Raising a lower bound with T1 and T2 operators, a few at a time: 6 electrons in 5 orbitals of glycolic acid with its C3–O4 bond stretched to 1.40 Å

Glycolic acid (C₂H₄O₃, SMILES OCC(=O)O, with its heavy atoms numbered from the left), with its C3–O4 bond stretched from 1.20 to 1.40 Å. Bond lengths in Å: C2–C3 1.51. We keep 6 electrons in 5 localized RHF/6-31G orbitals, and freeze the other 34. Filled in the mean field: 1 = s(O4), 2 = σ(C2–C3), 3 = π(C3–O4). Empty: 4 = π*(C3–O4), 5 = σ*(C2–C3).

Let a_p and b_p remove an up and a down electron from orbital p, and E_pq = a_p†a_q + b_p†b_q. Then H = Σ h_pq E_pq + ½ Σ (pq|rs) (E_pq E_rs − δ_qr E_ps) is defined by these rounded integrals, with h_pq = h_qp and (pq|rs) = (qp|rs) = (rs|pq). Any others are set to zero. That can drop small repulsion integrals. With that and the rounding, this H is only a model of the active space. Energies are in millihartree.
h11 = −3486, h22 = −2705, h33 = −2888, h44 = −2262, h55 = −1683, h12 = 15, h15 = 16, h25 = 211, h34 = 282
(11|11) = 848, (11|22) = 251, (11|33) = 634, (11|44) = 397, (11|55) = 254, (22|22) = 714, (22|33) = 314, (22|44) = 461, (22|55) = 637, (33|33) = 606, (33|44) = 443, (33|55) = 307, (44|44) = 531, (44|55) = 439, (55|55) = 622
(13|13) = 99, (14|14) = 35, (15|15) = 4, (23|23) = 8, (24|24) = 34, (25|25) = 153, (34|34) = 121, (35|35) = 5, (45|45) = 27
(11|12) = 2, (11|15) = −18, (11|25) = −38, (11|34) = −189, (22|12) = −4, (22|15) = 10, (22|25) = −28, (22|34) = 89, (33|12) = −4, (33|15) = −7, (33|25) = −57, (33|34) = −123, (44|12) = −6, (44|25) = −105, (44|34) = 42, (55|12) = −2, (55|15) = 8, (55|25) = 4, (55|34) = 77
(12|25) = 4, (12|34) = −2, (13|14) = −57, (13|24) = 3, (14|23) = −3, (14|24) = −7, (14|35) = 2, (14|45) = 4, (15|25) = 2, (15|34) = 6, (23|24) = 16, (23|35) = −6, (23|45) = −13, (24|35) = −12, (24|45) = −28, (25|34) = −29, (35|45) = 11

E₀ is the lowest energy of this finite-basis H for N↑ = 3 up and N↓ = 3 down electrons. Write u_p = a_p†a_p and d_p = b_p†b_p for the occupations. ⟨H⟩ is linear in the moments, the expectation values of normal-ordered products, which make up the reduced density matrices (RDMs). As H is real, we can take the state to be real, so that a product and its adjoint have the same moment. We also average every state over exchanging up and down, so that ⟨d1⟩ = ⟨u1⟩ and so on. Minimizing ⟨H⟩ over all values of the moments that meet a chosen set of necessary conditions is a semidefinite program, and gives a lower bound (the variational 2-RDM method, or bootstrap).

The N-representability conditions that we impose are:
- Sum rules: ⟨(N↑ − 3)X⟩ = ⟨(N↓ − 3)X⟩ = 0, where X is 1, a_p†a_q or b_p†b_q.
- The square O†O has ⟨O†O⟩ ≥ 0 for every real combination O of the operators in a chosen basis, so that their moment matrix ⟨A†B⟩ is positive semidefinite. It has a block for each way of changing N↑ and N↓, up to exchanging them: a†a (with b†b and 1), a†b, aa, ba, a†a†, a†b†, a and a†. Complete blocks give the P (pair), Q (hole pair) and G (particle–hole) conditions.

For a cubic operator O, the three-body terms cancel in the anticommutator {O†, O} = O†O + OO†, which we take as its square. So ⟨{O†, O}⟩ ≥ 0 is one more condition on the same moments (Erdahl). Cubic operators in the basis get blocks of their own, with entries ⟨{A†, B}⟩. The blocks are a†aa (with b†ba) and b†aa, which if complete give the T2 condition, and aaa and baa, which give T1.

This H is small enough to diagonalize, so we do that first. To make a trial state, we take the main kets of the exact lowest state, and optimize and round their amplitudes. This trial state, which we don't normalize, gives an upper bound. In its kets, pq creates the singlet pair a_p†b_q† + a_q†b_p†, and pp creates a_p†b_p†.
ψ = 1000|11 22 33⟩ − 152|11 22 44⟩ − 78|11 33 55⟩ + 59|11 22 34⟩ − 19|11 33 44⟩ − 16|11 23 45⟩ + 13|11 44 55⟩ − 13|22 33 44⟩ − 7|11 25 44⟩ + 6|11 25 33⟩ + 6|11 25 34⟩ − 5|11 34 55⟩ − 5|12 33 44⟩ − 2|15 22 34⟩ + |12 33 55⟩
Its energy is U ≈ −11441.486, and its correlation energy, counted from its first ket, is 33. The orbitals hold 2.00, 1.99, 1.95, 0.05 and 0.01 electrons. By the gap we mean U minus the lower bound, and by a gain or loss a rise or fall of the lower bound. We also use E₀ to judge our progress and decide when to stop.

We start with every linear and quadratic operator in the basis. The bound is then −11443.060.

At each step we look for single operators or small groups that would rule out the current minimizer, and shortlist them, mainly by cheap estimates that use ψ. We try each candidate by solving again, and keep the one that raises the bound most per operator. Those that we show or work through are picked afterwards: the winner, and a sample that favours large gains and violations. Choices are made before rounding, and ties or very near ties are broken arbitrarily. Gains, losses and computed bounds follow from the rounded gaps, so a very small gain or loss shows as zero. Moments, matrix entries, weights and other diagnostics are each rounded from unrounded values, so they can disagree in the last digits, or show as zero when small. Numbers are computed in floating point unless they are called proved. Proved bounds are rounded outwards, and the windows between them come from the printed numbers, as do percentages. By the minimizer we mean the optimal moments, taken near their analytic centre if they aren't unique.

In tables, O combines the new operators, and perhaps some already in the basis, so that its square has a negative average at the minimizer.

Steps 1 to 6, showing only what we keep:
step | gap | add | O | ⟨{O†, O}⟩ | in ψ | gain
1 | 1.574 | a2†a4a3, b3†b2a3, b5†b4a4 | a2†a4a3 − 0.3 b3†b2a3 + 0.2 b5†b4a4 | −0.0013 | 0.00038 | 0.543
2 | 1.031 | b4†b2a3 | a2†a4a3 + 0.1 b5†b4a4 + 0.03 b4†b2a3 | −0.00028 | 0.00021 | 0.164
3 | 0.867 | b2a5a2, b4a5a4 | b2a5a2 + 0.02 b4a5a4 | −0.00041 | 0.000009 | 0.108
4 | 0.759 | b2†a5a2, b3†a4a2 | b2†a5a2 + 0.1 b3†a4a2 | −0.00036 | 0.000091 | 0.158
5 | 0.601 | b3†a5a3, b3†a5a4, b4†a3a2 | b3†a5a3 − 0.4 b3†a4a2 + 0.06 b3†a5a4 + 0.04 b4†a3a2 | −0.0011 | 0.00013 | 0.188
6 | 0.413 | b4†a4a2 | b3†a5a3 + 0.6 b4†a4a2 − 0.4 b3†a4a2 + 0.05 b3†a5a4 | −0.00016 | 0.00010 | 0.035

The dual solution is a certificate: it writes ⟨H⟩ as the bound plus nonnegative terms, such as weighted squares. A term's slack is its value in ψ, so the slacks add up to the gap and show where the bound, or ψ, falls short. In a tight certificate, an operator's square can therefore have a large weight only if the operator nearly annihilates ψ. A certificate's split into squares isn't unique, so squares that we quote in different places can come from different splits. If a square averages to −v at the minimizer, forcing it up to zero should raise the bound by about kv²/2, where k is its stiffness. A new operator often gains more than that, since it allows other squares too. One extra solve gives the stiffness of every square: 1/k = gᵀ(∇²Φ)⁻¹g, where g is the gradient of that average with respect to the independent moments, and Φ = −μ Σ log det is the interior-point solver's barrier, summed over the blocks and scalar inequalities, at the central path's point with μ = gap/200.

Step 7. The gap is 0.378. We try 30 candidates, and show 10.
Slack in each block or other part of the certificate, leaving out any that rounds to zero: a†a 0.183, a†b 0.080, ba 0.016, a†a† 0.007, a†b† 0.041, b†aa 0.036, baa 0.015.
Terms with most slack, taking at most one from each block: the square of a2†a5 + b2†b5 + 0.49 a1†a2 − 0.77 + … with weight 166 has 0.08; the square of a3†b4 − 0.97 a2†b2 − 0.68 a2†b5 − 0.42 a5†b5 + … with weight 56 has 0.05.
(a) The minimizer has ⟨a4†b5†b4a5⟩ = −0.0001 (0.0007 in ψ; coefficient 54 in ⟨H⟩, counting every term with this moment). For A = b4†a4a2, B = b5†a5a2, C = b4†a5a3 and D = b4†a3a2,
⟨{A†, A}⟩ = ⟨u4⟩ + ⟨u2u4⟩ − ⟨u2d4⟩ − ⟨u4d4⟩ = 0.00457
⟨{A†, B}⟩ = −⟨a4†b5†b4a5⟩ = 0.00010, ⟨{B†, B}⟩ = ⟨u5⟩ + ⟨u2u5⟩ − ⟨u2d5⟩ − ⟨u5d5⟩ = 0.00081
⟨{A†, C}⟩ = ⟨a2†a4†a5a3⟩ = 0.00470, ⟨{B†, C}⟩ = −⟨a2†b4†b5a3⟩ = −0.00346, ⟨{C†, C}⟩ = ⟨u4⟩ + ⟨u3u5⟩ − ⟨u3d4⟩ − ⟨u4d5⟩ = 0.0274
⟨{A†, D}⟩ = ⟨u2a3†a4⟩ − ⟨d4a3†a4⟩ = 0.0567, ⟨{B†, D}⟩ = −⟨a3†b5†b4a5⟩ = 0, ⟨{C†, D}⟩ = −⟨u3a2†a5⟩ + ⟨d4a2†a5⟩ = −0.003, ⟨{D†, D}⟩ = ⟨u4⟩ + ⟨u2u3⟩ − ⟨u2d4⟩ − ⟨u3d4⟩ = 0.96
So O = A − B − 0.3C − 0.06D has ⟨{O†, O}⟩ = −0.00071, against 0.00031 in ψ.
Adding b4†a5a3 and b5†a5a2 would give the enlarged matrix the lowest eigenvalue −0.00059, whose eigenvector's square has stiffness 400000, which suggests a gain of 0.070. They gain 0.069, and separately they gain 0.014 and 0.019.
(b) The minimizer has ⟨a2†b4†b2a4⟩ = −0.00052 (−0.00018 in ψ; coefficient 68 in ⟨H⟩) and ⟨a4†b5†b4a5⟩ = −0.0001 (0.0007 in ψ; coefficient 54 in ⟨H⟩). For A = b2†a3a2, B = b4†a4a3 and C = b5†a5a3,
⟨{A†, A}⟩ = ⟨u2⟩ + ⟨u2u3⟩ − ⟨u2d2⟩ − ⟨u2d3⟩ = −0.00007
⟨{A†, B}⟩ = ⟨a2†b4†b2a4⟩ = −0.00052, ⟨{B†, B}⟩ = ⟨u4⟩ + ⟨u3u4⟩ − ⟨u3d4⟩ − ⟨u4d4⟩ = 0.0006
⟨{A†, C}⟩ = ⟨a2†b5†b2a5⟩ = 0.0005, ⟨{B†, C}⟩ = −⟨a4†b5†b4a5⟩ = 0.0001, ⟨{C†, C}⟩ = ⟨u5⟩ + ⟨u3u5⟩ − ⟨u3d5⟩ − ⟨u5d5⟩ = 0.0012
So O = A + 0.5B − 0.3C has ⟨{O†, O}⟩ = −0.00066, against 0.00021 in ψ.
Adding b2†a3a2, b4†a4a3 and b5†a5a3 would give eigenvalue −0.00049 and stiffness 1000000, so we expect 0.12. They gain 0.061, and separately they gain 0.003, 0.000 and 0.000.
Gains from other candidates: b1†a5a2 → 0.007; b2†a4a3 → 0.001; b3†a3a2 → 0.022; b4†a5a4 → 0.023; b5†a5a2 → 0.019; b2a5a1 → 0.009; b4a3a2 → 0.006; b5a4a2, b4a5a2 and b2a5a4 → 0.067.
We keep b4†a5a3 and b5†a5a2.

Step 8. The gap is 0.309. We try 29 candidates, and show 8.
The minimizer has ⟨u5⟩ = 0.00713 (0.00691 in ψ) and ⟨d2a3†a4⟩ = 0.04777 (0.04805 in ψ; coefficient 356 in ⟨H⟩). For A = b2a5a4, B = b2a5a3 and C = b5a5a3,
⟨{A†, A}⟩ = 1 − ⟨u2⟩ − ⟨u4⟩ − ⟨u5⟩ + ⟨u2d4⟩ + ⟨u2d5⟩ + ⟨u4u5⟩ = −0.00011
⟨{A†, B}⟩ = −⟨a3†a4⟩ + ⟨d2a3†a4⟩ + ⟨u5a3†a4⟩ = −0.00026, ⟨{B†, B}⟩ = 1 − ⟨u2⟩ − ⟨u3⟩ − ⟨u5⟩ + ⟨u2d3⟩ + ⟨u2d5⟩ + ⟨u3u5⟩ = 0.0009
⟨{A†, C}⟩ = ⟨a2†b4†b3a5⟩ = −0.0016, ⟨{B†, C}⟩ = −⟨a2†a5⟩ + ⟨d3a2†a5⟩ + ⟨d5a2†a5⟩ = −0.0031, ⟨{C†, C}⟩ = 1 − ⟨u3⟩ − 2⟨u5⟩ + ⟨u3u5⟩ + ⟨u3d5⟩ + ⟨u5d5⟩ = 0.031
So O = A + 0.4B + 0.1C has ⟨{O†, O}⟩ = −0.00043, against 0.000056 in ψ.
Adding b2a5a3, b5a5a3 and b2a5a4 would give eigenvalue −0.00037 and stiffness 680000, so we expect 0.047. They gain 0.040, and separately they gain 0.000, 0.000 and 0.009.
Other candidates:
add | lowest eigenvector of the enlarged matrix | eigenvalue −v | eigenvector's square in ψ | k | kv²/2 | gain
b2†a3a2, b2†a5a3 | b2†a3a2 − 0.07 b2†a5a3 | −0.00024 | 0.000071 | 1600000 | 0.046 | 0.036
b3†a4a1 | 0.9 b3†a5a3 − 0.3 b3†a4a2 + 0.1 b4†a5a3 + 0.03 b3†a4a1 + … | −0.000026 | 0.000021 | 14000000 | 0.005 | 0.007
b4†a5a4 | 0.9 b4†a5a4 − 0.4 b2†a5a2 − 0.3 b3†a5a3 − 0.1 b4†a4a2 + … | −0.00026 | 0.000034 | 690000 | 0.023 | 0.024
b5†a4a3 | b5†a4a3 + 0.2 b4†a5a3 − 0.1 b3†a5a3 − 0.09 b5†a5a2 + … | −0.00028 | 0.00021 | 400000 | 0.016 | 0.013
b5a2a1 | b2a5a2 − 0.2 b5a2a1 + … | −0.000020 | 0.000012 | 27000000 | 0.005 | 0.012
b5a4a2, b2a5a4 | 0.9 b2a5a4 + 0.3 b5a4a2 | −0.00028 | 0.000040 | 1700000 | 0.067 | 0.052
b4a5a2, b2a5a3, b2a5a4 | 0.9 b2a5a4 + 0.4 b4a5a2 + 0.2 b2a5a3 | −0.00037 | 0.000004 | 570000 | 0.039 | 0.039
We keep b5a4a2 and b2a5a4. Since b5a4a2 takes an electron from the nearly empty σ*(C2–C3), and its adjoint puts an electron into the nearly full σ(C2–C3), both nearly annihilate ψ, and its square averages to only 0.0010 there. The new certificate has b5a4a2 in the square of b2a5a4 + 0.36 b5a4a2, with weight 287.

Step 9. The gap is 0.257. We try 30 candidates, and show 7.
Terms with most slack: the square of a3†a4 + b3†b4 + 0.72 a1†a2 − 1.02 + … with weight 80 has 0.06; the square of b2†a5a2 − 0.23 b5†a5a2 + 0.2 b3†a4a2 + 0.13 b4†a4a2 + … with weight 678 has 0.019.
For A = b1†a5a1, B = b2†a5a2, C = b3†a5a3 and D = b3†a5a4,
⟨{A†, A}⟩ = ⟨u1⟩ + ⟨u1u5⟩ − ⟨u1d1⟩ − ⟨u1d5⟩ = 0.000004
⟨{A†, B}⟩ = −⟨a1†b2†b1a2⟩ = −0.000041, ⟨{B†, B}⟩ = ⟨u2⟩ + ⟨u2u5⟩ − ⟨u2d2⟩ − ⟨u2d5⟩ = 0.000447
⟨{A†, C}⟩ = −⟨a1†b3†b1a3⟩ = −0.000020, ⟨{B†, C}⟩ = −⟨a2†b3†b2a3⟩ = −0.000686, ⟨{C†, C}⟩ = ⟨u3⟩ + ⟨u3u5⟩ − ⟨u3d3⟩ − ⟨u3d5⟩ = 0.00440
⟨{A†, D}⟩ = −⟨a1†b3†b1a4⟩ = 0, ⟨{B†, D}⟩ = −⟨a2†b3†b2a4⟩ = 0.0003, ⟨{C†, D}⟩ = −⟨d3a3†a4⟩ + ⟨u5a3†a4⟩ = −0.0570, ⟨{D†, D}⟩ = ⟨u3⟩ − ⟨u3d4⟩ − ⟨u3d5⟩ + ⟨u4u5⟩ = 0.963
So O = A + 0.8B + 0.5C + 0.03D has ⟨{O†, O}⟩ = −0.000073, against 0.000015 in ψ.
Adding b1†a5a1 would give eigenvalue −0.000047 and stiffness 5000000, so we expect 0.006. It gains 0.009.
Other candidates:
add | eigenvector | −v | in ψ | k | kv²/2 | gain
b1†a5a2, b2†a4a3, b4†a5a4 | 0.5 b2†a4a3 − 0.5 b4†a5a4 + 0.5 b3†a5a3 + 0.4 b2†a5a2 + … | −0.00023 | 0.000004 | 590000 | 0.016 | 0.030
b2†a4a3 | 0.7 b2†a4a3 + 0.7 b3†a5a3 − 0.2 b3†a4a2 − 0.2 b4†a4a2 + … | −0.00014 | 0.000008 | 510000 | 0.005 | 0.008
b4†a3a1 | 0.9 b3†a5a3 − 0.3 b3†a4a2 + 0.2 b5†a5a2 + 0.006 b4†a3a1 + … | −0.000031 | 0.000023 | 17000000 | 0.008 | 0.008
b4†a5a4 | 0.7 b4†a5a4 − 0.7 b2†a5a2 − 0.2 b3†a5a3 − 0.05 b4†a5a3 + … | −0.00013 | 0.000022 | 540000 | 0.005 | 0.006
b5†a4a3 | 0.7 b4†a4a2 + 0.7 b5†a4a3 − 0.2 b3†a5a3 − 0.2 b5†a5a2 + … | −0.000084 | 0.000087 | 360000 | 0.001 | 0.002
b2a5a1 | b2a5a2 − 0.2 b2a5a1 + … | −0.000031 | 0.000017 | 12000000 | 0.006 | 0.016
We keep b2a5a1, which takes three electrons from s(O4), σ(C2–C3) and σ*(C2–C3). Since b2a5a1 takes an electron from the nearly empty σ*(C2–C3), and its adjoint puts an electron into the nearly full s(O4), both nearly annihilate ψ, and its square averages to only 0.0006 there. The new certificate has b2a5a1 in the square of b2a5a2 − 0.1 b2a5a1 + 0.021 b4a5a4, with weight 1156, and its cross terms with b2a5a1 supply −5.0 of the coefficient −28 of ⟨a1†b2†b4a4⟩ in ⟨H⟩.

Step 10. The gap is 0.241. We try 30 candidates, and show 7.
For A = b2†a3a2 and B = b4†a4a3,
⟨{A†, A}⟩ = ⟨u2⟩ + ⟨u2u3⟩ − ⟨u2d2⟩ − ⟨u2d3⟩ = 0.00011
⟨{A†, B}⟩ = ⟨a2†b4†b2a4⟩ = −0.00032, ⟨{B†, B}⟩ = ⟨u4⟩ + ⟨u3u4⟩ − ⟨u3d4⟩ − ⟨u4d4⟩ = 0.00048
So O = A + 0.6B has ⟨{O†, O}⟩ = −0.00010, against 0.00013 in ψ.
Adding b2†a3a2 and b4†a4a3 would give eigenvalue −0.000076 and stiffness 460000, so we expect 0.001. They gain 0.002, though neither helps alone.
Other candidates:
add | eigenvector | −v | in ψ | k | kv²/2 | gain
b1†a5a1 | 0.7 b1†a5a1 + 0.6 b2†a5a2 + 0.2 b3†a5a3 + 0.1 b5†a5a2 + … | −0.000053 | 0.0000020 | 4500000 | 0.006 | 0.009
b1†a5a2 | 0.7 b3†a5a3 + 0.6 b2†a5a2 + 0.3 b5†a5a2 − 0.2 b1†a5a2 + … | −0.000032 | 0.000014 | 4500000 | 0.002 | 0.007
b1†a4a3 | 0.8 b2†a5a2 + 0.6 b3†a5a3 − 0.3 b1†a4a3 + 0.04 b4†a5a3 + … | −0.000030 | 0.000011 | 14000000 | 0.006 | 0.011
b3†a3a2 | 0.8 b3†a3a2 − 0.4 b5†a5a2 + 0.3 b2†a5a2 − 0.3 b3†a5a3 + … | −0.00015 | 0.000022 | 420000 | 0.005 | 0.008
b4†a5a4 | 0.7 b4†a5a4 − 0.6 b2†a5a2 − 0.4 b3†a5a3 − 0.1 b4†a5a3 + … | −0.00014 | 0.000023 | 640000 | 0.006 | 0.007
b2a4a2 | b2a5a4 + 0.2 b5a4a2 + 0.04 b2a4a2 | −0.000042 | 0.000010 | 19000000 | 0.017 | 0.012
We keep b2a4a2, which takes three electrons from σ(C2–C3) and π*(C3–O4).

Step 11. The gap is 0.229. We try 31 candidates, and show 9.
Slack by part: a†a 0.117, a†b 0.024, ba 0.011, a†a† 0.011, a†b† 0.035, b†aa 0.023, baa 0.008.
The minimizer has ⟨u2a3†a4⟩ = 0.04803 (0.04826 in ψ; coefficient 292 in ⟨H⟩). For A = b5a3a2, B = b5a4a2 and C = b5a5a3,
⟨{A†, A}⟩ = 1 − ⟨u2⟩ − ⟨u3⟩ − ⟨u5⟩ + ⟨u2u3⟩ + ⟨u2d5⟩ + ⟨u3d5⟩ = 0.00014
⟨{A†, B}⟩ = −⟨a3†a4⟩ + ⟨u2a3†a4⟩ + ⟨d5a3†a4⟩ = −0.00008, ⟨{B†, B}⟩ = 1 − ⟨u2⟩ − ⟨u4⟩ − ⟨u5⟩ + ⟨u2u4⟩ + ⟨u2d5⟩ + ⟨u4d5⟩ = 0.00099
⟨{A†, C}⟩ = ⟨a2†a5⟩ − ⟨u3a2†a5⟩ − ⟨d5a2†a5⟩ = 0.0020, ⟨{B†, C}⟩ = ⟨a2†a4†a5a3⟩ = 0.0047, ⟨{C†, C}⟩ = 1 − ⟨u3⟩ − 2⟨u5⟩ + ⟨u3u5⟩ + ⟨u3d5⟩ + ⟨u5d5⟩ = 0.032
So O = A + 0.7B − 0.2C has ⟨{O†, O}⟩ = −0.00032, against 0.00020 in ψ.
Adding b5a3a2 and b5a5a3 would give eigenvalue −0.00028 and stiffness 180000, so we expect 0.007. They gain 0.009, and separately they gain 0.006 and 0.001.
Other candidates:
add | eigenvector | −v | in ψ | k | kv²/2 | gain
b1†a4a3 | 0.8 b2†a5a2 + 0.6 b3†a5a3 − 0.3 b1†a4a3 + 0.05 b4†a5a3 + … | −0.000030 | 0.000010 | 13000000 | 0.006 | 0.011
b1†a5a1 | 0.7 b1†a5a1 + 0.6 b2†a5a2 + 0.2 b3†a5a3 + 0.1 b5†a5a2 + … | −0.000058 | 0.0000020 | 4600000 | 0.008 | 0.011
b1†a5a2 | 0.7 b3†a5a3 + 0.6 b2†a5a2 + 0.3 b5†a5a2 − 0.2 b1†a5a2 + … | −0.000032 | 0.000013 | 4900000 | 0.003 | 0.007
b3†a3a2 | 0.7 b3†a3a2 − 0.3 b5†a5a2 + 0.3 b2†a5a2 − 0.3 b4†a4a2 + … | −0.00015 | 0.000025 | 450000 | 0.005 | 0.008
b4†a4a1 | 0.8 b3†a5a3 + 0.3 b5†a5a2 − 0.3 b4†a4a2 + 0.06 b4†a4a1 + … | −0.000015 | 0.000012 | 10000000 | 0.001 | 0.003
b5†a4a3 | 0.7 b5†a4a3 + 0.7 b4†a4a2 − 0.2 b3†a5a3 − 0.2 b5†a5a2 + … | −0.000092 | 0.00010 | 340000 | 0.001 | 0.003
b5a2a1 | b2a5a2 − 0.2 b5a2a1 + 0.05 b2a5a1 + … | −0.000012 | 0.000010 | 15000000 | 0.001 | 0.004
b3a5a2, b4a5a2 | 0.6 b2a5a4 + 0.6 b4a5a2 + 0.5 b3a5a2 − 0.1 b5a4a2 + … | −0.00019 | 0.000016 | 420000 | 0.008 | 0.009
We keep b1†a4a3, which takes two electrons from π(C3–O4) and π*(C3–O4) and puts one into s(O4).

Step 12. The gap is 0.218. We try 30 candidates, and show 11.
(a) The minimizer has ⟨u4d5⟩ = 0.00119 (0.00095 in ψ). For A = b2†a5a2, B = b4†a5a4, C = b3†a5a3 and D = b3†a5a4,
⟨{A†, A}⟩ = ⟨u2⟩ + ⟨u2u5⟩ − ⟨u2d2⟩ − ⟨u2d5⟩ = 0.00046
⟨{A†, B}⟩ = −⟨a2†b4†b2a4⟩ = 0.000380, ⟨{B†, B}⟩ = ⟨u4⟩ + ⟨u4u5⟩ − ⟨u4d4⟩ − ⟨u4d5⟩ = 0.00358
⟨{A†, C}⟩ = −⟨a2†b3†b2a3⟩ = −0.00067, ⟨{B†, C}⟩ = −⟨a3†b4†b3a4⟩ = −0.00360, ⟨{C†, C}⟩ = ⟨u3⟩ + ⟨u3u5⟩ − ⟨u3d3⟩ − ⟨u3d5⟩ = 0.00438
⟨{A†, D}⟩ = −⟨a2†b3†b2a4⟩ = 0.0002, ⟨{B†, D}⟩ = ⟨a3†a4⟩ − ⟨d4a3†a4⟩ − ⟨d5a3†a4⟩ = 0.0569, ⟨{C†, D}⟩ = −⟨d3a3†a4⟩ + ⟨u5a3†a4⟩ = −0.0570, ⟨{D†, D}⟩ = ⟨u3⟩ − ⟨u3d4⟩ − ⟨u3d5⟩ + ⟨u4u5⟩ = 0.963
So O = A − 0.8B + 0.4C + 0.07D has ⟨{O†, O}⟩ = −0.00021, against 0.000077 in ψ.
Adding b4†a5a4 would give eigenvalue −0.00015 and stiffness 670000, so we expect 0.008. It gains 0.011.
(b) The minimizer has ⟨u4⟩ = 0.02747 (0.02719 in ψ). For A = b2a5a4, B = b4a5a2 and C = b3a5a2,
⟨{A†, A}⟩ = 1 − ⟨u2⟩ − ⟨u4⟩ − ⟨u5⟩ + ⟨u2d4⟩ + ⟨u2d5⟩ + ⟨u4u5⟩ = 0.00018
⟨{A†, B}⟩ = ⟨a2†b4†b2a4⟩ = −0.00038, ⟨{B†, B}⟩ = 1 − ⟨u2⟩ − ⟨u4⟩ − ⟨u5⟩ + ⟨u2u5⟩ + ⟨u2d4⟩ + ⟨u4d5⟩ = 0.00054
⟨{A†, C}⟩ = ⟨a2†b3†b2a4⟩ = −0.00024, ⟨{B†, C}⟩ = −⟨a3†a4⟩ + ⟨d2a3†a4⟩ + ⟨d5a3†a4⟩ = −0.00019, ⟨{C†, C}⟩ = 1 − ⟨u2⟩ − ⟨u3⟩ − ⟨u5⟩ + ⟨u2u5⟩ + ⟨u2d3⟩ + ⟨u3d5⟩ = 0.0005
So O = A + 0.7B + 0.5C has ⟨{O†, O}⟩ = −0.00034, against 0.000064 in ψ.
Adding b3a5a2 and b4a5a2 would give eigenvalue −0.00022 and stiffness 440000, so we expect 0.011. They gain 0.011, and separately they gain 0.001 and 0.006.
Gains from other candidates: b1†a2a1 → 0.001; b1†a5a1 → 0.010; b2†a4a3 → 0.010; b3†a3a1 → 0.007; b3†a4a1 → 0.011; b3†a3a2 → 0.009; b4†a3a1 → 0.009; b5a4a1 → 0.003; b5a3a2 → 0.007.
We keep b4†a5a4, which takes two electrons from π*(C3–O4) and σ*(C2–C3) and puts one into π*(C3–O4).

Step 13. The gap is 0.207. We try 30 candidates, and show 10.
(a) For A = b1†a5a1 and B = b1†a4a3,
⟨{A†, A}⟩ = ⟨u1⟩ + ⟨u1u5⟩ − ⟨u1d1⟩ − ⟨u1d5⟩ = −0.000023
⟨{A†, B}⟩ = ⟨a1†a5†a4a3⟩ = −0.00011, ⟨{B†, B}⟩ = ⟨u1⟩ − ⟨u1d3⟩ − ⟨u1d4⟩ + ⟨u3u4⟩ = 0.0004
So O = A + 0.2B has ⟨{O†, O}⟩ = −0.000051, against 0.000012 in ψ.
Adding b1†a5a1 would give eigenvalue −0.000080 and stiffness 4200000, so we expect 0.013. It gains 0.014.
(b) For A = b5a3a2, B = b5a4a2, C = b5a5a3 and D = b2a3a2,
⟨{A†, A}⟩ = 1 − ⟨u2⟩ − ⟨u3⟩ − ⟨u5⟩ + ⟨u2u3⟩ + ⟨u2d5⟩ + ⟨u3d5⟩ = 0.00014
⟨{A†, B}⟩ = −⟨a3†a4⟩ + ⟨u2a3†a4⟩ + ⟨d5a3†a4⟩ = −0.00005, ⟨{B†, B}⟩ = 1 − ⟨u2⟩ − ⟨u4⟩ − ⟨u5⟩ + ⟨u2u4⟩ + ⟨u2d5⟩ + ⟨u4d5⟩ = 0.00098
⟨{A†, C}⟩ = ⟨a2†a5⟩ − ⟨u3a2†a5⟩ − ⟨d5a2†a5⟩ = 0.0020, ⟨{B†, C}⟩ = ⟨a2†a4†a5a3⟩ = 0.0046, ⟨{C†, C}⟩ = 1 − ⟨u3⟩ − 2⟨u5⟩ + ⟨u3u5⟩ + ⟨u3d5⟩ + ⟨u5d5⟩ = 0.032
⟨{A†, D}⟩ = −⟨a2†a5⟩ + ⟨d2a2†a5⟩ + ⟨d3a2†a5⟩ = 0.006, ⟨{B†, D}⟩ = ⟨a2†b3†b4a5⟩ = 0.021, ⟨{C†, D}⟩ = −⟨a2†b2†b5a5⟩ = 0.08, ⟨{D†, D}⟩ = 1 − 2⟨u2⟩ − ⟨u3⟩ + ⟨u2u3⟩ + ⟨u2d2⟩ + ⟨u2d3⟩ = 0.97
So O = A + 0.8B − 0.15C − 0.01D has ⟨{O†, O}⟩ = −0.00042, against 0.000072 in ψ.
Adding b2a3a2, b5a3a2 and b5a5a3 would give eigenvalue −0.00029 and stiffness 310000, so we expect 0.013. They gain 0.022, and separately they gain 0.001, 0.007 and 0.001.
Gains from other candidates: b2†a4a3 → 0.011; b2†a5a4, b3†a5a2 and b4†a5a2 → 0.024; b3†a4a1 → 0.012; b3†a3a2 → 0.008; b5†a4a3 → 0.004; b4a5a1 → 0.002; b5a3a2 and b5a5a3 → 0.016; b3a5a2 → 0.002.
We keep b1†a5a1, which takes two electrons from s(O4) and σ*(C2–C3) and puts one into s(O4).

Step 14. The gap is 0.193. We try 30 candidates, and show 8.
add | eigenvector | −v | in ψ | k | kv²/2 | gain
b2†a4a3 | 0.7 b2†a4a3 + 0.6 b3†a5a3 − 0.3 b4†a5a4 − 0.2 b3†a4a2 + … | −0.00015 | 0.000012 | 580000 | 0.007 | 0.009
b3†a4a1 | 0.6 b3†a5a3 − 0.4 b2†a5a2 + 0.4 b1†a5a1 + 0.05 b3†a4a1 + … | −0.000037 | 0.0000089 | 11000000 | 0.008 | 0.014
b4†a3a1 | 0.6 b3†a5a3 − 0.5 b2†a5a2 + 0.3 b1†a5a1 + 0.007 b4†a3a1 + … | −0.000027 | 0.0000067 | 15000000 | 0.005 | 0.011
b5†a4a3 | 0.7 b5†a4a3 + 0.5 b4†a4a2 − 0.4 b3†a5a3 − 0.3 b5†a5a2 + … | −0.00015 | 0.00010 | 410000 | 0.005 | 0.007
b2a2a1 | b2a5a2 − 0.2 b2a5a1 + 0.002 b2a2a1 + … | −0.0000053 | 0.0000067 | 91000000 | 0.001 | 0.003
b2a4a1 | b2a5a4 + 0.2 b5a4a2 + 0.04 b2a4a2 − 0.014 b2a4a1 | −0.0000048 | 0.000011 | 65000000 | 0.001 | 0.002
b5a4a1 | b2a5a4 + 0.2 b5a4a2 − 0.1 b5a4a1 + 0.04 b2a4a2 | −0.000010 | 0.000010 | 54000000 | 0.003 | 0.004
b5a3a2 | 0.9 b2a5a4 + 0.4 b5a3a2 + 0.2 b5a4a2 + 0.05 b2a4a2 | −0.000026 | 0.000032 | 13000000 | 0.004 | 0.008
We keep b3†a4a1, which takes two electrons from s(O4) and π*(C3–O4) and puts one into π(C3–O4).

Step 15. The gap is 0.179. We try 30 candidates, and show 9.
Terms with most slack: the square of a3†a4 + b3†b4 + 0.95 a1†a2 − 1.15 + … with weight 51 has 0.038; the square of a1†b1† + 0.48 a3†b3† − 0.17 a3†b4† − 0.17 a4†b3† + … with weight 575 has 0.011; the square of a3†b4 − 0.87 a2†b5 + 0.42 a3†b3 + 0.25 a2†b2 + … with weight 158 has 0.010.
add | eigenvector | −v | in ψ | k | kv²/2 | gain
b2†a2a1 | 0.7 b5†a5a2 − 0.6 b4†a4a2 + 0.3 b4†a5a3 + 0.1 b2†a2a1 + … | −0.000018 | 0.000017 | 1900000 | <0.001 | 0.001
b2†a4a3 | 0.7 b2†a4a3 + 0.6 b3†a5a3 − 0.2 b4†a5a4 − 0.2 b3†a4a2 + … | −0.00013 | 0.000014 | 600000 | 0.005 | 0.009
b2†a5a4, b3†a5a2, b4†a5a2 | 0.9 b4†a5a2 − 0.4 b3†a5a2 − 0.019 b2†a5a4 | −0.00018 | 0.000074 | 1100000 | 0.018 | 0.021
b5†a4a3 | 0.7 b5†a4a3 + 0.5 b4†a4a2 − 0.4 b3†a5a3 − 0.3 b5†a5a2 + … | −0.00014 | 0.00011 | 420000 | 0.004 | 0.006
b2a3a1 | b2a5a4 + 0.2 b5a4a2 + 0.04 b2a4a2 − 0.003 b2a3a1 | −0.000010 | 0.0000071 | 57000000 | 0.003 | 0.003
b5a4a1 | b2a5a4 + 0.2 b5a4a2 − 0.09 b5a4a1 + 0.04 b2a4a2 | −0.0000089 | 0.000010 | 61000000 | 0.002 | 0.003
b5a3a2 | 0.9 b2a5a4 + 0.4 b5a3a2 + 0.2 b5a4a2 + 0.05 b2a4a2 | −0.000030 | 0.000036 | 11000000 | 0.005 | 0.008
b5a3a2, b5a5a3 | 0.7 b5a3a2 + 0.7 b5a4a2 − 0.1 b5a5a3 + 0.05 b2a5a4 + … | −0.00027 | 0.000084 | 300000 | 0.011 | 0.013
b3a4a3 | b2a5a4 + 0.2 b5a4a2 + 0.2 b3a4a3 + … | −0.0000088 | 0.000020 | 14000000 | 0.001 | 0.001
We keep b2†a4a3, which takes two electrons from π(C3–O4) and π*(C3–O4) and puts one into σ(C2–C3).

Step 16. The gap is 0.170. We try 32 candidates, and show 9.
Slack by part: a†a 0.092, a†b 0.014, ba 0.014, a†a† 0.005, a†b† 0.028, b†aa 0.009, baa 0.008.
add | eigenvector | −v | in ψ | k | kv²/2 | gain
b5a3a2 | 0.9 b2a5a4 + 0.3 b5a3a2 + 0.2 b5a4a2 + 0.05 b2a4a2 | −0.000022 | 0.000026 | 19000000 | 0.005 | 0.006
b1†a5a2 | 0.5 b1†a4a3 − 0.4 b1†a5a2 + 0.4 b3†a5a3 + 0.4 b4†a4a2 + … | −0.000065 | 0.000035 | 1100000 | 0.002 | 0.006
b3†a3a1 | 0.5 b5†a5a2 − 0.5 b4†a4a2 + 0.5 b3†a5a3 − 0.2 b3†a3a1 + … | −0.000016 | 0.000022 | 3100000 | <0.001 | 0.001
b3†a3a2 | 0.7 b3†a3a2 − 0.5 b5†a5a2 + 0.4 b2†a5a2 − 0.2 b1†a4a3 + … | −0.00010 | 0.000010 | 420000 | 0.002 | 0.005
b3†a4a3, b5†a5a4 | 0.8 b5†a5a4 + 0.5 b3†a4a3 | −0.000031 | 0.000088 | 260000 | <0.001 | 0.000
b5†a4a3 | 0.7 b5†a4a3 − 0.6 b3†a5a3 + 0.3 b1†a4a3 + 0.3 b4†a5a4 + … | −0.00011 | 0.00012 | 430000 | 0.003 | 0.004
b5a3a2, b5a5a3 | 0.7 b5a3a2 + 0.7 b5a4a2 − 0.1 b5a5a3 + 0.05 b2a5a4 + … | −0.00021 | 0.000082 | 330000 | 0.007 | 0.010
b4a5a2 | b2a5a4 + 0.1 b5a4a2 + 0.1 b4a5a2 + 0.05 b2a4a2 | −0.0000026 | 0.000011 | 58000000 | <0.001 | 0.000
b1a5a3 | b2a5a4 + 0.2 b5a4a2 + 0.04 b2a4a2 − 0.019 b1a5a3 | −0.0000022 | 0.000011 | 100000000 | <0.001 | 0.000
We keep b5a3a2, which takes three electrons from σ(C2–C3), π(C3–O4) and σ*(C2–C3).

Step 17. The gap is 0.164. We try 31 candidates.
As a check, we then solve for each operator not yet in block baa, with these gains: b1a2a1 → 0.000; b2a2a1 → 0.003; b3a2a1 → 0.000; b4a2a1 → 0.000; b5a2a1 → 0.004; b1a3a1 → 0.000; b2a3a1 → 0.004; b3a3a1 → 0.000; b4a3a1 → 0.001; b5a3a1 → 0.000; b1a4a1 → 0.000; b2a4a1 → 0.003; b3a4a1 → 0.000; b4a4a1 → 0.000; b5a4a1 → 0.003; b1a5a1 → 0.004; b3a5a1 → 0.000; b4a5a1 → 0.002; b5a5a1 → 0.003; b1a3a2 → 0.000; b2a3a2 → 0.005; b3a3a2 → 0.000; b4a3a2 → 0.001; b1a4a2 → 0.001; b3a4a2 → 0.001; b4a4a2 → 0.000; b1a5a2 → 0.002; b3a5a2 → 0.005; b4a5a2 → 0.001; b5a5a2 → 0.001; b1a4a3 → 0.002; b2a4a3 → 0.003; b3a4a3 → 0.001; b4a4a3 → 0.000; b5a4a3 → 0.000; b1a5a3 → 0.002; b2a5a3 → 0.009; b3a5a3 → 0.002; b4a5a3 → 0.000; b5a5a3 → 0.004; b1a5a4 → 0.001; b3a5a4 → 0.000; b5a5a4 → 0.004.
The best of these is also the best of our candidates. We keep b2a5a3, which takes three electrons from σ(C2–C3), π(C3–O4) and σ*(C2–C3). The new certificate has b2a5a3 in the square of b5a3a2 + 0.89 b2a5a3 + 0.48 b2a5a4 + 0.41 b5a4a2 + …, with weight 140, and its cross terms with b2a5a3 supply 121 of the coefficient 356 of ⟨d2a3†a4⟩ in ⟨H⟩.

Step 18. The gap is 0.155. We try 29 candidates, and show 9.
(a) For A = b5a3a2, B = b5a4a2 and C = b5a5a3,
⟨{A†, A}⟩ = 1 − ⟨u2⟩ − ⟨u3⟩ − ⟨u5⟩ + ⟨u2u3⟩ + ⟨u2d5⟩ + ⟨u3d5⟩ = 0.00018
⟨{A†, B}⟩ = −⟨a3†a4⟩ + ⟨u2a3†a4⟩ + ⟨d5a3†a4⟩ = 0.00006, ⟨{B†, B}⟩ = 1 − ⟨u2⟩ − ⟨u4⟩ − ⟨u5⟩ + ⟨u2u4⟩ + ⟨u2d5⟩ + ⟨u4d5⟩ = 0.00107
⟨{A†, C}⟩ = ⟨a2†a5⟩ − ⟨u3a2†a5⟩ − ⟨d5a2†a5⟩ = 0.00201, ⟨{B†, C}⟩ = ⟨a2†a4†a5a3⟩ = 0.00464, ⟨{C†, C}⟩ = 1 − ⟨u3⟩ − 2⟨u5⟩ + ⟨u3u5⟩ + ⟨u3d5⟩ + ⟨u5d5⟩ = 0.0319
So O = A + 0.5B − 0.13C has ⟨{O†, O}⟩ = −0.000079, against 0.000079 in ψ.
Adding b5a5a3 would give eigenvalue −0.000086 and stiffness 3000000, so we expect 0.011. It gains 0.016.
(b) For A = b5a3a2, B = b5a4a2, C = b5a5a3 and D = b2a3a2,
⟨{A†, A}⟩ = 1 − ⟨u2⟩ − ⟨u3⟩ − ⟨u5⟩ + ⟨u2u3⟩ + ⟨u2d5⟩ + ⟨u3d5⟩ = 0.00018
⟨{A†, B}⟩ = −⟨a3†a4⟩ + ⟨u2a3†a4⟩ + ⟨d5a3†a4⟩ = 0.000062, ⟨{B†, B}⟩ = 1 − ⟨u2⟩ − ⟨u4⟩ − ⟨u5⟩ + ⟨u2u4⟩ + ⟨u2d5⟩ + ⟨u4d5⟩ = 0.00107
⟨{A†, C}⟩ = ⟨a2†a5⟩ − ⟨u3a2†a5⟩ − ⟨d5a2†a5⟩ = 0.00201, ⟨{B†, C}⟩ = ⟨a2†a4†a5a3⟩ = 0.00464, ⟨{C†, C}⟩ = 1 − ⟨u3⟩ − 2⟨u5⟩ + ⟨u3u5⟩ + ⟨u3d5⟩ + ⟨u5d5⟩ = 0.0319
⟨{A†, D}⟩ = −⟨a2†a5⟩ + ⟨d2a2†a5⟩ + ⟨d3a2†a5⟩ = 0.0063, ⟨{B†, D}⟩ = ⟨a2†b3†b4a5⟩ = 0.0216, ⟨{C†, D}⟩ = −⟨a2†b2†b5a5⟩ = 0.078, ⟨{D†, D}⟩ = 1 − 2⟨u2⟩ − ⟨u3⟩ + ⟨u2u3⟩ + ⟨u2d2⟩ + ⟨u2d3⟩ = 0.97
So O = A + 0.7B − 0.13C − 0.01D has ⟨{O†, O}⟩ = −0.00017, against 0.000048 in ψ.
Adding b2a3a2 and b5a5a3 would give eigenvalue −0.00015 and stiffness 2700000, so we expect 0.030. They gain 0.027, and separately they gain 0.005 and 0.016.
Gains from other candidates: b1†a5a2 → 0.008; b2†a2a1 → 0.001; b2a4a1 → 0.003; b5a5a1 → 0.002; b3a5a2, b5a5a3 and b5a5a4 → 0.025; b4a5a2 → 0.002; b5a5a4 → 0.013.
We keep b5a5a3, which takes three electrons from π(C3–O4) and σ*(C2–C3).

Step 19. The gap is 0.139. We try 29 candidates, and show 8.
add | eigenvector | −v | in ψ | k | kv²/2 | gain
b1†a5a2 | 0.5 b1†a4a3 + 0.4 b4†a4a2 − 0.4 b1†a5a2 + 0.4 b3†a5a3 + … | −0.000054 | 0.000033 | 1100000 | 0.002 | 0.008
b2†a5a1, b5†a2a1 | 0.8 b2†a5a1 + 0.6 b1†a4a3 − 0.1 b3†a5a3 + 0.1 b1†a5a1 + … | −0.000064 | 0.000016 | 1700000 | 0.003 | 0.006
b4†a4a1 | 0.5 b1†a5a1 + 0.5 b4†a4a2 − 0.4 b2†a4a3 − 0.2 b4†a4a1 + … | −0.000020 | 0.000020 | 4500000 | 0.001 | 0.001
b2a2a1 | b2a5a2 − 0.1 b2a5a1 + 0.002 b2a2a1 + … | −0.0000023 | 0.0000038 | 200000000 | 0.001 | 0.001
b1a5a1 | b2a5a2 − 0.1 b2a5a1 − 0.03 b1a5a1 + … | −0.0000081 | 0.000011 | 82000000 | 0.003 | 0.004
b2a3a2 | 0.6 b5a4a2 + 0.6 b5a3a2 − 0.5 b2a5a3 − 0.012 b2a3a2 + … | −0.000063 | 0.000010 | 7800000 | 0.015 | 0.011
b3a5a2, b4a5a2, b5a5a4 | 0.6 b3a5a2 + 0.5 b5a4a2 + 0.5 b5a3a2 + 0.3 b4a5a2 + … | −0.00011 | 0.000017 | 580000 | 0.004 | 0.012
b3a5a2, b5a5a4 | 0.6 b5a4a2 + 0.5 b5a3a2 + 0.5 b3a5a2 − 0.3 b2a5a4 + … | −0.000090 | 0.000011 | 910000 | 0.004 | 0.009
We keep b2a3a2, which takes three electrons from σ(C2–C3) and π(C3–O4).

Step 20. The gap is 0.128. We try 30 candidates, and show 8.
Terms with most slack: the square of a2†a5 + b2†b5 − 0.24 a3†a4 + 0.45 + … with weight 301 has 0.022; the square of a2†b3† + a3†b2† − 0.32 a1†b4† − 0.32 a4†b1† + … with weight 36 has 0.011; the square of b5a5 + 0.41 b4a4 + 0.09 b4a3 + 0.09 b3a4 + … with weight 254 has 0.007.
add | eigenvector | −v | in ψ | k | kv²/2 | gain
b1†a5a2 | 0.4 b5†a5a2 − 0.4 b1†a5a2 + 0.4 b1†a4a3 + 0.4 b3†a5a3 + … | −0.000052 | 0.000034 | 1300000 | 0.002 | 0.008
b2†a2a1 | 0.6 b5†a5a2 − 0.5 b4†a4a2 + 0.4 b1†a5a1 + 0.2 b2†a2a1 + … | −0.000023 | 0.000015 | 4800000 | 0.001 | 0.002
b2†a5a1 | 0.7 b2†a5a2 − 0.5 b1†a5a1 − 0.4 b1†a4a3 + 0.03 b2†a5a1 + … | −0.0000040 | 0.0000035 | 100000000 | 0.001 | 0.001
b2†a5a1, b3†a3a2, b5†a2a1 | 0.6 b2†a5a1 + 0.5 b1†a4a3 − 0.5 b3†a3a2 + 0.1 b5†a5a2 + … | −0.00013 | 0.000013 | 910000 | 0.008 | 0.016
b2†a5a1, b5†a2a1 | 0.8 b2†a5a1 + 0.5 b1†a4a3 + 0.1 b3†a4a1 + 0.1 b4†a5a4 + … | −0.000092 | 0.000019 | 1800000 | 0.008 | 0.013
b3†a3a2 | 0.7 b3†a3a2 − 0.4 b1†a4a3 − 0.3 b5†a5a2 + 0.3 b2†a5a2 + … | −0.000087 | 0.000023 | 920000 | 0.003 | 0.003
b1a5a1 | b2a5a2 − 0.1 b2a5a1 − 0.04 b1a5a1 + … | −0.0000088 | 0.000013 | 77000000 | 0.003 | 0.005
b3a5a3, b3a5a4 | b2a5a2 − 0.1 b2a5a1 + 0.1 b3a5a4 − 0.03 b3a5a3 + … | −0.0000046 | 0.0000075 | 63000000 | 0.001 | 0.002
We keep b1†a5a2, which takes two electrons from σ(C2–C3) and σ*(C2–C3) and puts one into s(O4). The new certificate has b1†a5a2 in the square of b3†a5a3 − 0.36 b4†a5a4 − 0.3 b1†a5a2 + 0.12 b5†a5a2 + …, with weight 345, and its cross terms with b1†a5a2 supply 24 of the coefficient 40 of ⟨d2a1†a5⟩ in ⟨H⟩.

Step 21. The gap is 0.120. We try 29 candidates, and show 10.
(a) For A = b5a3a2, B = b3a5a2 and C = b5a4a2,
⟨{A†, A}⟩ = 1 − ⟨u2⟩ − ⟨u3⟩ − ⟨u5⟩ + ⟨u2u3⟩ + ⟨u2d5⟩ + ⟨u3d5⟩ = 0.000170
⟨{A†, B}⟩ = ⟨a3†b5†b3a5⟩ = −0.000230, ⟨{B†, B}⟩ = 1 − ⟨u2⟩ − ⟨u3⟩ − ⟨u5⟩ + ⟨u2u5⟩ + ⟨u2d3⟩ + ⟨u3d5⟩ = 0.00049
⟨{A†, C}⟩ = −⟨a3†a4⟩ + ⟨u2a3†a4⟩ + ⟨d5a3†a4⟩ = 0.00020, ⟨{B†, C}⟩ = ⟨a3†b5†b4a5⟩ = 0.00025, ⟨{C†, C}⟩ = 1 − ⟨u2⟩ − ⟨u4⟩ − ⟨u5⟩ + ⟨u2u4⟩ + ⟨u2d5⟩ + ⟨u4d5⟩ = 0.00104
So O = A + 0.6B − 0.3C has ⟨{O†, O}⟩ = −0.000046, against 0.000013 in ψ.
Adding b3a5a2 would give eigenvalue −0.000054 and stiffness 390000, so we expect 0.001. It gains 0.000.
(b) The minimizer has ⟨a2†b2†b5a5⟩ = −0.0780 (−0.0776 in ψ; coefficient 306 in ⟨H⟩). For A = b2†a5a1, B = b1†a4a3, C = b3†a4a1 and D = b5†a2a1,
⟨{A†, A}⟩ = ⟨u2⟩ + ⟨u1u5⟩ − ⟨u1d2⟩ − ⟨u2d5⟩ = 0.006397
⟨{A†, B}⟩ = 0, ⟨{B†, B}⟩ = ⟨u1⟩ − ⟨u1d3⟩ − ⟨u1d4⟩ + ⟨u3u4⟩ = 0.00043
⟨{A†, C}⟩ = −⟨a2†b4†b5a3⟩ = −0.00349, ⟨{B†, C}⟩ = −⟨a1†b1†b3a3⟩ = −0.00197, ⟨{C†, C}⟩ = ⟨u3⟩ + ⟨u1u4⟩ − ⟨u1d3⟩ − ⟨u3d4⟩ = 0.0229
⟨{A†, D}⟩ = −⟨a2†b2†b5a5⟩ = 0.07798, ⟨{B†, D}⟩ = 0, ⟨{C†, D}⟩ = −⟨a2†b3†b5a4⟩ = −0.0154, ⟨{D†, D}⟩ = ⟨u5⟩ + ⟨u1u2⟩ − ⟨u1d5⟩ − ⟨u2d5⟩ = 0.992
So O = A + 0.6B + 0.15C − 0.08D has ⟨{O†, O}⟩ = −0.000093, against 0.000052 in ψ.
Adding b2†a5a1 and b5†a2a1 would give eigenvalue −0.00010 and stiffness 1400000, so we expect 0.007. They gain 0.011, and separately they gain 0.001 and 0.002.
Gains from other candidates: b2†a5a1, b3†a3a2 and b5†a2a1 → 0.014; b3†a3a2 → 0.002; b5†a2a1 → 0.002; b5†a5a1 → 0.001; b2a4a1 → 0.001; b5a4a1 → 0.002; b1a5a1 → 0.005; b5a5a1 → 0.001.
We keep b2†a5a1 and b5†a2a1. To see why b2†a5a1 and b5†a2a1 go together, note that b2†a5a1|11 33 55⟩ = −b5†a2a1|11 22 33⟩. These kets have amplitudes −78 and 1000 in ψ, so they cancel in b2†a5a1 − 0.078 b5†a2a1. Its square averages to 0.00041 in ψ, against 0.0065 for b2†a5a1 alone.

With 30 operators added, the bound is −11441.595 and the gap is 0.109. We stop here, because little is left to gain in this way.

To judge what completing one block would gain, we can add up kv²/2 over the negative eigenvectors that it would have at the last minimizer:
block | lowest eigenvalue | Σ kv²/2 | gain
a†aa | −0.00030 | 0.12 | 0.079
b†aa | −0.00010 | 0.015 | 0.048
aaa | 0 | 0 | 0.000
baa | −0.00010 | 0.016 | 0.042
Completing every cubic block would leave a gap of 0.030.

The sum-of-squares certificate for the conditions that we chose, rounded to rational numbers and verified in exact arithmetic, proves E₀ ≥ −11441.595. These are some of its main squares:
weight | operator | slack
477 | a3†b3† − 0.16 a3†b4† − 0.16 a4†b3† + 0.14 a4†b4† + … | 0.005
683 | b2a5a2 − 0.15 b2a5a1 + … | 0.003
511 | b2†a5a2 − 0.44 b1†a4a3 − 0.23 b5†a5a2 + 0.17 b3†a4a2 + … | 0.002
450 | b3†a5a3 − 0.39 b1†a5a1 − 0.28 b3†a4a2 − 0.23 b1†a5a2 + … | 0.004
231 | b2†a5a1 + 0.87 b1†a4a3 + 0.22 b4†a4a2 + 0.18 b3†a4a1 + … | 0.005
165 | b2a5a3 − 0.86 b5a4a2 − 0.83 b5a3a2 + 0.22 b5a5a3 + … | 0.003
Note that a3†b3†|11 22 44⟩ = a4†b4†|11 22 33⟩. These kets have amplitudes −152 and 1000 in ψ, so they cancel in a3†b3† + 0.15 a4†b4†. Its square averages to 0.00008 in ψ, against 0.023 for a3†b3† alone.

With the trial state, we have proved −11441.595 ≤ E₀ ≤ −11441.486, a window of 0.109, or 0.33% of ψ's correlation energy. Our earlier diagonalization gave E₀ ≈ −11441.515, so the lower bound is off by 0.080 and the upper by 0.029.